# A lower bound from separate bonds, with squares for the couplings between them: one B–H σ bond and two B–N π bonds of iminoborane

Iminoborane (BH₂N, SMILES B=N). It lies along z. Bond lengths in Å: B–N 1.24; B–H3 1.14. We keep 6 electrons in 6 atom-centred combinations of RHF/6-31G orbitals, and freeze the other 8. They are 1 = sp(B→H3), 2 = s(H3), 3 = px(B), 4 = px(N), 5 = py(B), 6 = py(N). Only the Coulomb integrals (pp|qq) and the larger exchange integrals (pq|pq) are kept, and the mean field of the others is included in h.

H = Σ h_pq E_pq + ½ Σ (pq|rs) (E_pq E_rs − δ_qr E_ps), where E_pq = a†_p↑ a_q↑ + a†_p↓ a_q↓. It is defined by these rounded integrals, in units of 5 millihartree, with h_pq = h_qp and (pq|rs) = (qp|rs) = (rs|pq). Any others are zero.
h11 = −428, h22 = −365, h33 = −416, h44 = −508, h55 = −416, h66 = −508, h12 = −92, h34 = −32, h56 = −32
(11|11) = 135, (11|22) = 98, (11|33) = 102, (11|44) = 58, (11|55) = 102, (11|66) = 58, (22|22) = 178, (22|33) = 70, (22|44) = 42, (22|55) = 70, (22|66) = 42, (33|33) = 100, (33|44) = 67, (33|55) = 89, (33|66) = 65, (44|44) = 145, (44|55) = 65, (44|66) = 130, (55|55) = 100, (55|66) = 67, (66|66) = 145
(13|13) = 15, (15|15) = 15, (35|35) = 5, (46|46) = 7

Proved bounds are rounded outwards, the gaps between them come from the printed numbers, and a number after “at most” is rounded up. Means, estimates and other approximate numbers below are rounded one at a time, so a list of them can miss its exact total in the last digit, and one that shows as zero may just be small. The bounds and gains that are used to compare choices come from unrounded coefficients, so a proof with rounded ones can differ from them. Choices that are combined are tuned again together, so their gains do not simply add.

The aim is to bound the lowest energy E of 6 electrons from below, while solving nothing larger than two orbitals. Write E12 for E_pq with p = 1 and q = 2, n1 = E11, T12 = E12 + E21, d1 = n1 (n1 − 1)/2 for double occupation, and |X|² = X†X.

An exchange integral K = (pq|pq) contributes −½ K n_p n_q − 2K S_p·S_q + K P_pq to H, where S_p is the spin in orbital p and P_pq = (E_pq² + E_qp²)/2 moves a pair. Between fragments, count its first term as part of the Coulomb repulsion.

## Choosing the fragments

Keep together pairs of orbitals that form bonds in the Hartree–Fock state, and give each fragment the number of electrons that it has there, rounded:
A: orbitals 1 and 2, joined by h12 = −92, with two electrons
B: orbitals 3 and 4, joined by h34 = −32, with two electrons
C: orbitals 5 and 6, joined by h56 = −32, with two electrons
Solving each bond in the mean field of the rest gives occupations near m = (1, 1, 0.6, 1.4, 0.6, 1.4). The potential that these put on each orbital from the other fragments is (275.8, 201.6, 307.4, 316.1, 307.4, 316.1). Measure each fragment's excess of electrons Q, and each bond's dipole D, from them:
QA = n1 + n2 − 2, QB = n3 + n4 − 2, QC = n5 + n6 − 2
DA = (n1 − n2)/2, DB = (n3 − n4)/2 + 0.4, DC = (n5 − n6)/2 + 0.4

Then, with the mean field's double counting as the constant,
H = −865.68 + HA + HB + HC + W − 30 S1·S3 + 15 P13 − 30 S1·S5 + 15 P15 − 10 S3·S5 + 5 P35 − 14 S4·S6 + 7 P46
HA = −152.2 n1 − 163.4 n2 + 135 d1 + 178 d2 + 98 n1 n2 − 92 T12
HB = −108.6 n3 − 191.9 n4 + 100 d3 + 145 d4 + 67 n3 n4 − 32 T34
HC = −108.6 n5 − 191.9 n6 + 100 d5 + 145 d6 + 67 n5 n6 − 32 T56
W = 66.125 QA QB + 66.125 QA QC + 32.25 QA DB + 32.25 QA DC + 85.75 QB QC + 20.25 QB DA − 20 QB DC + 20.25 QC DA − 20 QC DB + 8.5 DA DB + 8.5 DA DC + 83 DB DC

## A trial state

Each bond's lowest singlet comes from a 3 × 3 matrix. With the electrons created in the order of their orbitals, up before down, the fragments' states are close to
φA = 45|20⟩ + 50|↑↓⟩ − 50|↓↑⟩ + 41|02⟩, with ⟨HA⟩ ≈ −374.86 and ⟨DA²⟩ ≈ 0.43
φB = 14|20⟩ + 38|↑↓⟩ − 38|↓↑⟩ + 50|02⟩, with ⟨HB⟩ ≈ −287.54 and ⟨DB²⟩ ≈ 0.31
φC = 14|20⟩ + 38|↑↓⟩ − 38|↓↑⟩ + 50|02⟩, with ⟨HC⟩ ≈ −287.54 and ⟨DC²⟩ ≈ 0.31
From the unrounded means, their product Φ has an energy of about −1815.62. Mixing in a little of what the couplings do to it, in amounts that are tuned numerically with the whole of H, gives
ψ = (1 − 0.37 DB DC) Φ
and summing exactly over its determinants shows that E ≤ −1819.19.

## A first bound

Each P_pq − 2 S_p·S_q is at least −1, as its two parts act on different occupations, so the exchange contributes at least −42. W has only cross terms, and since 2xy ≥ −x² − y², it becomes a sum of squares once enough of each Q² and D² is added. What is added is subtracted from that fragment's Hamiltonian. The amounts are tuned numerically. A Q² costs nothing so long as the fragment still prefers its own number of electrons, but a D² costs its mean value, so the tuning keeps those small.

Completing squares exactly, with the last Q eliminated, confirms that
W + 82.3 QA² + 62.5 QB² + 62.5 QC² + 3 DA² + 46.7 DB² + 46.7 DC² ≥ 0.
Subtract from each fragment's Hamiltonian all the terms that were added for it to complete squares, and also μQ, with μ = −22, which changes nothing as the Q add up to zero. Its lowest levels with each number of electrons, rounded down, are then these.

| fragment | 0 | 1 | 2 | 3 | 4 |
| --- | --- | --- | --- | --- | --- |
| A | −373.20 | −355.03 | −376.15 | −275.32 | −211.40 |
| B | −301.48 | −293.29 | −304.38 | −285.91 | −301.48 |
| C | −301.48 | −293.29 | −304.38 | −285.91 | −301.48 |

Adding the lowest of each gives E ≥ −865.68 − 42 − 376.15 − 304.38 − 304.38 = −1892.59.

The lower bound is at most 73.40 below the upper bound. Evaluating each nonnegative part in ψ shows where that slack lies.

| part | slack |
| --- | --- |
| the bound on the exchange | 42.00 |
| the quadratic form | 25.04 |
| fragment A, above its lowest level | 0.01 |
| fragment B, above its lowest level | 3.18 |
| fragment C, above its lowest level | 3.18 |
| rounding of the total and of the rows above | −0.01 |

## What to improve

The couplings lower the energy from Φ to ψ by only about 3.57, as they act at second order, while this bound pays for them at first order. The cure is to use squares whose large part gives zero on Φ.

With the best coefficients, better squares would gain this much (computed, not proved).

| better squares for | gain |
| --- | --- |
| the exchange | 29.78 |
| the dipoles | 25.39 |

Treat the exchange and the dipoles. Together they could gain about 56.97.

Besides rounding, two things can make a proof fall short: its tuning leaves safety margins, and it doesn't split a coupling between two fragments if either unrounded part would be under a fifth of it.

## Squares for the exchange

The spin S_p of one orbital in a bond turns the bond's singlet into its triplet. So does the anti-Hermitian spin current S_pq − S_qp, where S_pq = ½ a_p† σ a_q with σ the Pauli matrices. A combination Y of the two annihilates the singlet if, apart from its sign, the current's coefficient is the covalent amplitude divided by the sum of the ionic ones. Rounding that gives
Y1 = S1 − 0.58(S12 − S21)
Y3 = S3 − 0.59(S34 − S43)
Y4 = S4 + 0.59(S34 − S43)
Y5 = S5 − 0.59(S56 − S65)
Y6 = S6 + 0.59(S56 − S65)

For a spin S_r in another fragment, summing over components, |α Y_p + ½ τ S_r|²/α = τ S_p·S_r + α |Y_p|² + (τ²/4α) S_r², and α can grow until an excited level of p's fragment comes down to its ground state. With tuned values, and rounding up,
−30 S1·S3 + 59.9|Y1|² + 3.76 S3² ≥ 0
−30 S1·S5 + 60.5|Y1|² + 3.72 S5² ≥ 0
−5 S3·S5 + 15|Y3|² + 0.42 S5² ≥ 0
−5 S3·S5 + 14|Y5|² + 0.45 S3² ≥ 0
−7 S4·S6 + 10|Y4|² + 1.23 S6² ≥ 0
−7 S4·S6 + 10|Y6|² + 1.23 S4² ≥ 0

Removing a pair from orbital p, with b_p = a_p↓ a_p↑, either starts from Q > 0 in its fragment or ends at Q < −1. With brackets for the projectors on these, and e_p = 1 − n_p + d_p for an empty orbital, the squares |α b_p [Q > 0] + τ b_q|²/α + |α′ b_p† [Q < −1] + τ b_q†|²/α′ give, after rounding up,
11 P13 + 74 d1 [QA > 0] + 1.64 d3 + 42 e1 [QA < −1] + 2.89 e3 ≥ 0
4 P13 + 8.1 d3 [QB > 0] + 1.98 d1 + 22 e3 [QB < −1] + 0.73 e1 ≥ 0
11 P15 + 73 d1 [QA > 0] + 1.66 d5 + 41 e1 [QA < −1] + 2.96 e5 ≥ 0
4 P15 + 8 d5 [QC > 0] + 2 d1 + 19 e5 [QC < −1] + 0.85 e1 ≥ 0
2 P35 + 2 d3 [QB > 0] + 2 d5 + 16 e3 [QB < −1] + 0.25 e5 ≥ 0
3 P35 + 3 d5 [QC > 0] + 3 d3 + 21 e5 [QC < −1] + 0.43 e3 ≥ 0
3 P46 + 27 d4 [QB > 0] + 0.34 d6 + 3.6 e4 [QB < −1] + 2.5 e6 ≥ 0
4 P46 + 28 d6 [QC > 0] + 0.58 d4 + 4.33 e6 [QC < −1] + 3.7 e4 ≥ 0

## Squares for the dispersion

Give half of each product of two dipoles to each of its bonds. The terms of W with a dipole are then Σ D V, where the fields are
VA = 20.25 QB + 20.25 QC + 4.25 DB + 4.25 DC
VB = 32.25 QA − 20 QC + 4.25 DA + 41.5 DC
VC = 32.25 QA − 20 QB + 4.25 DA + 41.5 DB
D doesn't vanish on a bond's state φ, but the anti-Hermitian current E_pq − E_qp excites φ in nearly the same way. So R = D + y (E_pq − E_qp) nearly annihilates it, when y minimizes the length of Rφ:
RA = DA − 0.43(E12 − E21), with ⟨|RA|²⟩ ≈ 0.002 in φA
RB = DB − 0.34(E34 − E43), with ⟨|RB|²⟩ ≈ 0.013 in φB
RC = DC − 0.34(E56 − E65), with ⟨|RC|²⟩ ≈ 0.013 in φC
The current drops out of the cross term of the square w |R + V/2w|² = w |R|² + D V + V²/4w, because it commutes with V. That replaces D V by −V²/4w, a polarization energy, and subtracts w |R|² from the bond's Hamiltonian. So w can grow until that brings one of the bond's other levels down to φ. Tuning all the coefficients together gives w = 19.6 for A, w = 58.6 for B and w = 58.7 for C. What is left of W is its terms with two Q, which we call W′.

## The improved bound

Completing squares exactly, with the last Q eliminated, confirms that
W′ − VA²/78.4 − VB²/234.4 − VC²/234.8 + 60.9 QA² + 46.8 QB² + 46.4 QC² + 2.4 DA² + 13.5 DB² + 13.8 DC² ≥ 0.
Subtract from each fragment's Hamiltonian all the terms that were added for it to complete squares, and also μQ, with μ = −22, which changes nothing as the Q add up to zero. Its lowest levels with each number of electrons, rounded down, are then these.

| fragment | 0 | 1 | 2 | 3 | 4 |
| --- | --- | --- | --- | --- | --- |
| A | −372.18 | −375.90 | −377.19 | −375.73 | −276.78 |
| B | −291.36 | −286.52 | −296.69 | −295.54 | −285.06 |
| C | −291.24 | −285.81 | −296.53 | −295.43 | −284.20 |

Adding the lowest of each gives E ≥ −865.68 − 377.19 − 296.69 − 296.53 = −1836.09.

The lower bound is at most 16.90 below the upper bound. Evaluating each nonnegative part in ψ shows where that slack lies.

| part | slack |
| --- | --- |
| the squares for S1·S3 | 1.45 |
| the squares for P13 | 1.95 |
| the squares for S1·S5 | 1.44 |
| the squares for P15 | 2.01 |
| the squares for S3·S5 | 0.49 |
| the squares for P35 | 0.49 |
| the squares for S4·S6 | 1.06 |
| the squares for P46 | 0.65 |
| the square with RA | 0.14 |
| the square with RB | 1.12 |
| the square with RC | 1.12 |
| the quadratic form | 4.85 |
| fragment A, above its lowest level | 0.04 |
| fragment B, above its lowest level | 0.03 |
| fragment C, above its lowest level | 0.04 |
| rounding of the total and of the rows above | 0.02 |

## Result

So −1836.09 ≤ E ≤ −1819.19 is proved for this Hamiltonian. The window is 16.90 wide (about 84 millihartree). Diagonalizing in floating point gives E ≈ −1820.50, which isn't part of the proof.

# The same method for one B–H σ bond and two B–N π bonds of iminoborane with its B–H3 bond stretched to 1.35 Å

Iminoborane (BH₂N, SMILES B=N), with its B–H3 bond stretched from 1.14 to 1.35 Å. It lies along z. Bond lengths in Å: B–N 1.24. We keep 6 electrons in 6 atom-centred combinations of RHF/6-31G orbitals, and freeze the other 8. They are 1 = sp(B→H3), 2 = s(H3), 3 = px(B), 4 = px(N), 5 = py(B), 6 = py(N). Only the Coulomb integrals (pp|qq) and the larger exchange integrals (pq|pq) are kept, and the mean field of the others is included in h.

H = Σ h_pq E_pq + ½ Σ (pq|rs) (E_pq E_rs − δ_qr E_ps), where E_pq = a†_p↑ a_q↑ + a†_p↓ a_q↓. It is defined by these rounded integrals, in units of 5 millihartree, with h_pq = h_qp and (pq|rs) = (qp|rs) = (rs|pq). Any others are zero.
h11 = −430, h22 = −352, h33 = −408, h44 = −504, h55 = −408, h66 = −504, h12 = −65, h34 = −32, h56 = −32
(11|11) = 131, (11|22) = 88, (11|33) = 99, (11|44) = 57, (11|55) = 99, (11|66) = 57, (22|22) = 164, (22|33) = 64, (22|44) = 39, (22|55) = 64, (22|66) = 39, (33|33) = 100, (33|44) = 67, (33|55) = 89, (33|66) = 65, (44|44) = 145, (44|55) = 65, (44|66) = 130, (55|55) = 100, (55|66) = 67, (66|66) = 145
(13|13) = 14, (15|15) = 14, (35|35) = 5, (46|46) = 7

The aim is to bound the lowest energy E of 6 electrons from below, while solving nothing larger than two orbitals.

## Choosing the fragments

Keep together pairs of orbitals that form bonds in the Hartree–Fock state, and give each fragment the number of electrons that it has there, rounded:
A: orbitals 1 and 2, joined by h12 = −65, with two electrons
B: orbitals 3 and 4, joined by h34 = −32, with two electrons
C: orbitals 5 and 6, joined by h56 = −32, with two electrons
Solving each bond in the mean field of the rest gives occupations near m = (1.1, 0.9, 0.6, 1.4, 0.6, 1.4). The potential that these put on each orbital from the other fragments is (270, 186, 301.7, 313.9, 301.7, 313.9). Measure each fragment's excess of electrons Q, and each bond's dipole D, from them:
QA = n1 + n2 − 2, QB = n3 + n4 − 2, QC = n5 + n6 − 2
DA = (n1 − n2)/2 − 0.1, DB = (n3 − n4)/2 + 0.4, DC = (n5 − n6)/2 + 0.4

Then, with the mean field's double counting as the constant,
H = −852.68 + HA + HB + HC + W − 28 S1·S3 + 14 P13 − 28 S1·S5 + 14 P15 − 10 S3·S5 + 5 P35 − 14 S4·S6 + 7 P46
HA = −160 n1 − 166 n2 + 131 d1 + 164 d2 + 88 n1 n2 − 65 T12
HB = −106.3 n3 − 190.1 n4 + 100 d3 + 145 d4 + 67 n3 n4 − 32 T34
HC = −106.3 n5 − 190.1 n6 + 100 d5 + 145 d6 + 67 n5 n6 − 32 T56
W = 63 QA QB + 63 QA QC + 30 QA DB + 30 QA DC + 85.75 QB QC + 23 QB DA − 20 QB DC + 23 QC DA − 20 QC DB + 10 DA DB + 10 DA DC + 83 DB DC

## A trial state

Each bond's lowest singlet comes from a 3 × 3 matrix. With the electrons created in the order of their orbitals, up before down, the fragments' states are close to
φA = 43|20⟩ + 50|↑↓⟩ − 50|↓↑⟩ + 37|02⟩, with ⟨HA⟩ ≈ −341.87 and ⟨DA²⟩ ≈ 0.39
φB = 14|20⟩ + 38|↑↓⟩ − 38|↓↑⟩ + 50|02⟩, with ⟨HB⟩ ≈ −283.64 and ⟨DB²⟩ ≈ 0.31
φC = 14|20⟩ + 38|↑↓⟩ − 38|↓↑⟩ + 50|02⟩, with ⟨HC⟩ ≈ −283.64 and ⟨DC²⟩ ≈ 0.31
From the unrounded means, their product Φ has an energy of about −1761.81. Mixing in a little of what the couplings do to it, in amounts that are tuned numerically with the whole of H, gives
ψ = (1 − 0.03 DA DB − 0.03 DA DC − 0.37 DB DC) Φ
and summing exactly over its determinants shows that E ≤ −1765.46.

## A first bound

Each P_pq − 2 S_p·S_q is at least −1, as its two parts act on different occupations, so the exchange contributes at least −40.

Completing squares exactly, with the last Q eliminated, confirms that
W + 75.1 QA² + 62.5 QB² + 62.5 QC² + 4 DA² + 46.7 DB² + 46.7 DC² ≥ 0.
Subtract from each fragment's Hamiltonian all the terms that were added for it to complete squares, and also μQ, with μ = −20, which changes nothing as the Q add up to zero. Its lowest levels with each number of electrons, rounded down, are then these.

| fragment | 0 | 1 | 2 | 3 | 4 |
| --- | --- | --- | --- | --- | --- |
| A | −340.44 | −324.23 | −343.46 | −287.95 | −265.44 |
| B | −297.48 | −289.39 | −300.44 | −281.76 | −297.28 |
| C | −297.48 | −289.39 | −300.44 | −281.76 | −297.28 |

Adding the lowest of each gives E ≥ −852.68 − 40 − 343.46 − 300.44 − 300.44 = −1837.02.

The lower bound is at most 71.56 below the upper bound.

| part | slack |
| --- | --- |
| the bound on the exchange | 40.00 |
| the quadratic form | 25.22 |
| fragment A, above its lowest level | 0.07 |
| fragment B, above its lowest level | 3.14 |
| fragment C, above its lowest level | 3.14 |
| rounding of the total and of the rows above | −0.01 |

## What to improve

The couplings lower the energy from Φ to ψ by only about 3.65, as they act at second order, while this bound pays for them at first order.

With the best coefficients, better squares would gain this much (computed, not proved).

| better squares for | gain |
| --- | --- |
| the exchange | 26.57 |
| the dipoles | 25.31 |

Treat the exchange and the dipoles. Together they could gain about 54.95.

## Squares for the exchange

The spin S_p of one orbital in a bond turns the bond's singlet into its triplet. So does the anti-Hermitian spin current S_pq − S_qp, where S_pq = ½ a_p† σ a_q with σ the Pauli matrices. A combination Y of the two annihilates the singlet if, apart from its sign, the current's coefficient is the covalent amplitude divided by the sum of the ionic ones. Rounding that gives
Y1 = S1 − 0.63(S12 − S21)
Y3 = S3 − 0.59(S34 − S43)
Y4 = S4 + 0.59(S34 − S43)
Y5 = S5 − 0.59(S56 − S65)
Y6 = S6 + 0.59(S56 − S65)

With tuned values, and rounding up,
−28 S1·S3 + 46.3|Y1|² + 4.24 S3² ≥ 0
−28 S1·S5 + 46.1|Y1|² + 4.26 S5² ≥ 0
−5 S3·S5 + 14|Y3|² + 0.45 S5² ≥ 0
−5 S3·S5 + 14|Y5|² + 0.45 S3² ≥ 0
−7 S4·S6 + 10|Y4|² + 1.23 S6² ≥ 0
−7 S4·S6 + 10|Y6|² + 1.23 S4² ≥ 0

Removing a pair from orbital p, with b_p = a_p↓ a_p↑, either starts from Q > 0 in its fragment or ends at Q < −1. With brackets for the projectors on these, and e_p = 1 − n_p + d_p for an empty orbital, the squares |α b_p [Q > 0] + τ b_q|²/α + |α′ b_p† [Q < −1] + τ b_q†|²/α′ give
10 P13 + 44 d1 [QA > 0] + 2.28 d3 + 36 e1 [QA < −1] + 2.78 e3 ≥ 0
4 P13 + 8.4 d3 [QB > 0] + 1.91 d1 + 22 e3 [QB < −1] + 0.73 e1 ≥ 0
10 P15 + 43 d1 [QA > 0] + 2.33 d5 + 36 e1 [QA < −1] + 2.78 e5 ≥ 0
4 P15 + 8.5 d5 [QC > 0] + 1.89 d1 + 19 e5 [QC < −1] + 0.85 e1 ≥ 0
2 P35 + 2 d3 [QB > 0] + 2 d5 + 16 e3 [QB < −1] + 0.25 e5 ≥ 0
3 P35 + 3 d5 [QC > 0] + 3 d3 + 21 e5 [QC < −1] + 0.43 e3 ≥ 0
4 P46 + 28 d4 [QB > 0] + 0.58 d6 + 4.8 e4 [QB < −1] + 3.34 e6 ≥ 0
3 P46 + 27 d6 [QC > 0] + 0.34 d4 + 2.82 e6 [QC < −1] + 3.2 e4 ≥ 0

## Squares for the dispersion

The terms of W with a dipole are then Σ D V, where the fields are
VA = 23 QB + 23 QC + 5 DB + 5 DC
VB = 30 QA − 20 QC + 5 DA + 41.5 DC
VC = 30 QA − 20 QB + 5 DA + 41.5 DB
D doesn't vanish on a bond's state φ, but the anti-Hermitian current E_pq − E_qp excites φ in nearly the same way. So R = D + y (E_pq − E_qp) nearly annihilates it, when y minimizes the length of Rφ:
RA = DA − 0.4(E12 − E21), with ⟨|RA|²⟩ ≈ 0.002 in φA
RB = DB − 0.34(E34 − E43), with ⟨|RB|²⟩ ≈ 0.013 in φB
RC = DC − 0.34(E56 − E65), with ⟨|RC|²⟩ ≈ 0.013 in φC
Tuning all the coefficients together gives w = 19.3 for A, w = 58.8 for B and w = 58.7 for C.

## The improved bound

Completing squares exactly, with the last Q eliminated, confirms that
W′ − VA²/77.2 − VB²/235.2 − VC²/234.8 + 56 QA² + 46.7 QB² + 46.7 QC² + 2.7 DA² + 13.4 DB² + 13.5 DC² ≥ 0.
Subtract from each fragment's Hamiltonian all the terms that were added for it to complete squares, and also μQ, with μ = −21, which changes nothing as the Q add up to zero. Its lowest levels with each number of electrons, rounded down, are then these.

| fragment | 0 | 1 | 2 | 3 | 4 |
| --- | --- | --- | --- | --- | --- |
| A | −339.80 | −343.49 | −344.27 | −342.79 | −278.02 |
| B | −289.57 | −283.32 | −292.80 | −291.13 | −280.18 |
| C | −289.55 | −283.13 | −292.84 | −291.02 | −279.57 |

Adding the lowest of each gives E ≥ −852.68 − 344.27 − 292.8 − 292.84 = −1782.59.

The lower bound is at most 17.13 below the upper bound.

| part | slack |
| --- | --- |
| the squares for S1·S3 | 1.64 |
| the squares for P13 | 1.88 |
| the squares for S1·S5 | 1.65 |
| the squares for P15 | 1.89 |
| the squares for S3·S5 | 0.50 |
| the squares for P35 | 0.49 |
| the squares for S4·S6 | 1.06 |
| the squares for P46 | 0.66 |
| the square with RA | 0.14 |
| the square with RB | 1.10 |
| the square with RC | 1.10 |
| the quadratic form | 4.72 |
| fragment A, above its lowest level | 0.22 |
| fragment B, above its lowest level | 0.03 |
| fragment C, above its lowest level | 0.04 |
| rounding of the total and of the rows above | 0.01 |

## Result

So −1782.59 ≤ E ≤ −1765.46 is proved for this Hamiltonian. The window is 17.13 wide (about 86 millihartree). Diagonalizing in floating point gives E ≈ −1766.81, which isn't part of the proof.

# The same method for one B–H σ bond and two B–N π bonds of iminoborane with its B–H3 bond stretched to 2.90 Å

Iminoborane (BH₂N, SMILES B=N), with its B–H3 bond stretched from 1.14 to 2.90 Å. It lies along z. Bond lengths in Å: B–N 1.24. We keep 6 electrons in 6 atom-centred combinations of RHF/6-31G orbitals, and freeze the other 8. They are 1 = sp(B→H3), 2 = s(H3), 3 = px(B), 4 = px(N), 5 = py(B), 6 = py(N). Only the Coulomb integrals (pp|qq) and the larger exchange integrals (pq|pq) are kept, and the mean field of the others is included in h.

H = Σ h_pq E_pq + ½ Σ (pq|rs) (E_pq E_rs − δ_qr E_ps), where E_pq = a†_p↑ a_q↑ + a†_p↓ a_q↓. It is defined by these rounded integrals, in units of 5 millihartree, with h_pq = h_qp and (pq|rs) = (qp|rs) = (rs|pq). Any others are zero.
h11 = −386, h22 = −262, h33 = −376, h44 = −491, h55 = −376, h66 = −491, h12 = −9, h34 = −32, h56 = −32
(11|11) = 107, (11|22) = 47, (11|33) = 90, (11|44) = 53, (11|55) = 90, (11|66) = 53, (22|22) = 126, (22|33) = 36, (22|44) = 26, (22|55) = 36, (22|66) = 26, (33|33) = 100, (33|44) = 67, (33|55) = 90, (33|66) = 65, (44|44) = 145, (44|55) = 65, (44|66) = 130, (55|55) = 100, (55|66) = 67, (66|66) = 145
(13|13) = 13, (15|15) = 13, (35|35) = 5, (46|46) = 7

The aim is to bound the lowest energy E of 6 electrons from below, while solving nothing larger than two orbitals.

## Choosing the fragments

Keep together pairs of orbitals that form bonds in the Hartree–Fock state, and give each fragment the number of electrons that it has there, rounded:
A: orbitals 1 and 2, joined by h12 = −9, with two electrons
B: orbitals 3 and 4, joined by h34 = −32, with two electrons
C: orbitals 5 and 6, joined by h56 = −32, with two electrons
Solving each bond in the mean field of the rest gives occupations near m = (1, 1, 0.6, 1.4, 0.6, 1.4). The potential that these put on each orbital from the other fragments is (248.6, 116, 263, 295.1, 263, 295.1). Measure each fragment's excess of electrons Q, and each bond's dipole D, from them:
QA = n1 + n2 − 2, QB = n3 + n4 − 2, QC = n5 + n6 − 2
DA = (n1 − n2)/2, DB = (n3 − n4)/2 + 0.4, DC = (n5 − n6)/2 + 0.4

Then, with the mean field's double counting as the constant,
H = −753.24 + HA + HB + HC + W − 26 S1·S3 + 13 P13 − 26 S1·S5 + 13 P15 − 10 S3·S5 + 5 P35 − 14 S4·S6 + 7 P46
HA = −137.4 n1 − 146 n2 + 107 d1 + 126 d2 + 47 n1 n2 − 9 T12
HB = −113 n3 − 195.9 n4 + 100 d3 + 145 d4 + 67 n3 n4 − 32 T34
HC = −113 n5 − 195.9 n6 + 100 d5 + 145 d6 + 67 n5 n6 − 32 T56
W = 49.625 QA QB + 49.625 QA QC + 20.25 QA DB + 20.25 QA DC + 86 QB QC + 37.25 QB DA − 19.5 QB DC + 37.25 QC DA − 19.5 QC DB + 20.5 DA DB + 20.5 DA DC + 84 DB DC

## A trial state

Each bond's lowest singlet comes from a 3 × 3 matrix. With the electrons created in the order of their orbitals, up before down, the fragments' states are close to
φA = 12|20⟩ + 50|↑↓⟩ − 50|↓↑⟩ + 12|02⟩, with ⟨HA⟩ ≈ −240.78 and ⟨DA²⟩ ≈ 0.05
φB = 15|20⟩ + 38|↑↓⟩ − 38|↓↑⟩ + 50|02⟩, with ⟨HB⟩ ≈ −295.76 and ⟨DB²⟩ ≈ 0.32
φC = 15|20⟩ + 38|↑↓⟩ − 38|↓↑⟩ + 50|02⟩, with ⟨HC⟩ ≈ −295.76 and ⟨DC²⟩ ≈ 0.32
From the unrounded means, their product Φ has an energy of about −1585.55. Mixing in a little of what the couplings do to it, in amounts that are tuned numerically with the whole of H, gives
ψ = (1 − 0.38 DB DC) Φ
and summing exactly over its determinants shows that E ≤ −1589.38.

## A first bound

Each P_pq − 2 S_p·S_q is at least −1, as its two parts act on different occupations, so the exchange contributes at least −38.

Completing squares exactly, with the last Q eliminated, confirms that
W + 36.4 QA² + 62.5 QB² + 62.5 QC² + 16.6 DA² + 46.9 DB² + 46.9 DC² ≥ 0.
Subtract from each fragment's Hamiltonian all the terms that were added for it to complete squares, and also μQ, with μ = −26, which changes nothing as the Q add up to zero. Its lowest levels with each number of electrons, rounded down, are then these.

| fragment | 0 | 1 | 2 | 3 | 4 |
| --- | --- | --- | --- | --- | --- |
| A | −197.60 | −218.23 | −241.95 | −239.55 | −239.40 |
| B | −309.51 | −301.41 | −312.75 | −294.58 | −310.31 |
| C | −309.51 | −301.41 | −312.75 | −294.58 | −310.31 |

Adding the lowest of each gives E ≥ −753.24 − 38 − 241.95 − 312.75 − 312.75 = −1658.69.

The lower bound is at most 69.31 below the upper bound.

| part | slack |
| --- | --- |
| the bound on the exchange | 38.00 |
| the quadratic form | 25.11 |
| fragment A, above its lowest level | 0.26 |
| fragment B, above its lowest level | 2.97 |
| fragment C, above its lowest level | 2.97 |

## What to improve

The couplings lower the energy from Φ to ψ by only about 3.83, as they act at second order, while this bound pays for them at first order.

With the best coefficients, better squares would gain this much (computed, not proved).

| better squares for | gain |
| --- | --- |
| the exchange | 19.77 |
| the dipoles | 25.28 |

Treat the exchange and the dipoles. Together they could gain about 45.71.

## Squares for the exchange

The spin S_p of one orbital in a bond turns the bond's singlet into its triplet. So does the anti-Hermitian spin current S_pq − S_qp, where S_pq = ½ a_p† σ a_q with σ the Pauli matrices. A combination Y of the two annihilates the singlet if, apart from its sign, the current's coefficient is the covalent amplitude divided by the sum of the ionic ones. Rounding that gives
Y3 = S3 − 0.58(S34 − S43)
Y4 = S4 + 0.58(S34 − S43)
Y5 = S5 − 0.58(S56 − S65)
Y6 = S6 + 0.58(S56 − S65)

With tuned values, and rounding up,
−26 S1·S3 + 25.8|Y3|² + 6.56 S1² ≥ 0
−26 S1·S5 + 26|Y5|² + 6.5 S1² ≥ 0
−5 S3·S5 + 4.7|Y3|² + 1.33 S5² ≥ 0
−5 S3·S5 + 4.8|Y5|² + 1.31 S3² ≥ 0
−7 S4·S6 + 6.4|Y4|² + 1.92 S6² ≥ 0
−7 S4·S6 + 6.4|Y6|² + 1.92 S4² ≥ 0

Removing a pair from orbital p, with b_p = a_p↓ a_p↑, either starts from Q > 0 in its fragment or ends at Q < −1. With brackets for the projectors on these, and e_p = 1 − n_p + d_p for an empty orbital, the squares |α b_p [Q > 0] + τ b_q|²/α + |α′ b_p† [Q < −1] + τ b_q†|²/α′ give
13 P13 + 23.9 d3 [QB > 0] + 7.08 d1 + 17.4 e3 [QB < −1] + 9.72 e1 ≥ 0
13 P15 + 23.9 d5 [QC > 0] + 7.08 d1 + 17.8 e5 [QC < −1] + 9.5 e1 ≥ 0
3 P35 + 3.9 d3 [QB > 0] + 2.31 d5 + 6.6 e3 [QB < −1] + 1.37 e5 ≥ 0
2 P35 + 2.6 d5 [QC > 0] + 1.54 d3 + 4.5 e5 [QC < −1] + 0.89 e3 ≥ 0
4 P46 + 21 d4 [QB > 0] + 0.77 d6 + 4.94 e4 [QB < −1] + 3.24 e6 ≥ 0
3 P46 + 21 d6 [QC > 0] + 0.43 d4 + 3.8 e6 [QC < −1] + 2.37 e4 ≥ 0

## Squares for the dispersion

The terms of W with a dipole are then Σ D V, where the fields are
VA = 37.25 QB + 37.25 QC + 10.25 DB + 10.25 DC
VB = 20.25 QA − 19.5 QC + 10.25 DA + 42 DC
VC = 20.25 QA − 19.5 QB + 10.25 DA + 42 DB
D doesn't vanish on a bond's state φ, but the anti-Hermitian current E_pq − E_qp excites φ in nearly the same way. So R = D + y (E_pq − E_qp) nearly annihilates it, when y minimizes the length of Rφ:
RA = DA − 0.12(E12 − E21), with ⟨|RA|²⟩ ≈ 0.000 in φA
RB = DB − 0.35(E34 − E43), with ⟨|RB|²⟩ ≈ 0.011 in φB
RC = DC − 0.35(E56 − E65), with ⟨|RC|²⟩ ≈ 0.011 in φC
Tuning all the coefficients together gives w = 24 for A, w = 43.5 for B and w = 43.9 for C.

## The improved bound

Completing squares exactly, with the last Q eliminated, confirms that
W′ − VA²/96 − VB²/174 − VC²/175.6 + 38.9 QA² + 48.1 QB² + 48.5 QC² + 11.5 DA² + 17.3 DB² + 17.3 DC² ≥ 0.
Subtract from each fragment's Hamiltonian all the terms that were added for it to complete squares, and also μQ, with μ = −33, which changes nothing as the Q add up to zero. Its lowest levels with each number of electrons, rounded down, are then these.

| fragment | 0 | 1 | 2 | 3 | 4 |
| --- | --- | --- | --- | --- | --- |
| A | −240.82 | −248.23 | −252.13 | −251.29 | −249.56 |
| B | −300.33 | −299.42 | −303.92 | −302.84 | −291.70 |
| C | −300.51 | −300.40 | −304.29 | −303.14 | −293.18 |

Adding the lowest of each gives E ≥ −753.24 − 252.13 − 303.92 − 304.29 = −1613.58.

The lower bound is at most 24.20 below the upper bound.

| part | slack |
| --- | --- |
| the squares for S1·S3 | 4.78 |
| the squares for P13 | 0.46 |
| the squares for S1·S5 | 4.74 |
| the squares for P15 | 0.45 |
| the squares for S3·S5 | 1.06 |
| the squares for P35 | 1.17 |
| the squares for S4·S6 | 1.54 |
| the squares for P46 | 0.78 |
| the square with RA | 0.55 |
| the square with RB | 1.40 |
| the square with RC | 1.38 |
| the quadratic form | 4.73 |
| fragment A, above its lowest level | 0.55 |
| fragment B, above its lowest level | 0.35 |
| fragment C, above its lowest level | 0.26 |

## Result

So −1613.58 ≤ E ≤ −1589.38 is proved for this Hamiltonian. The window is 24.20 wide (about 121 millihartree). Diagonalizing in floating point gives E ≈ −1591.74, which isn't part of the proof.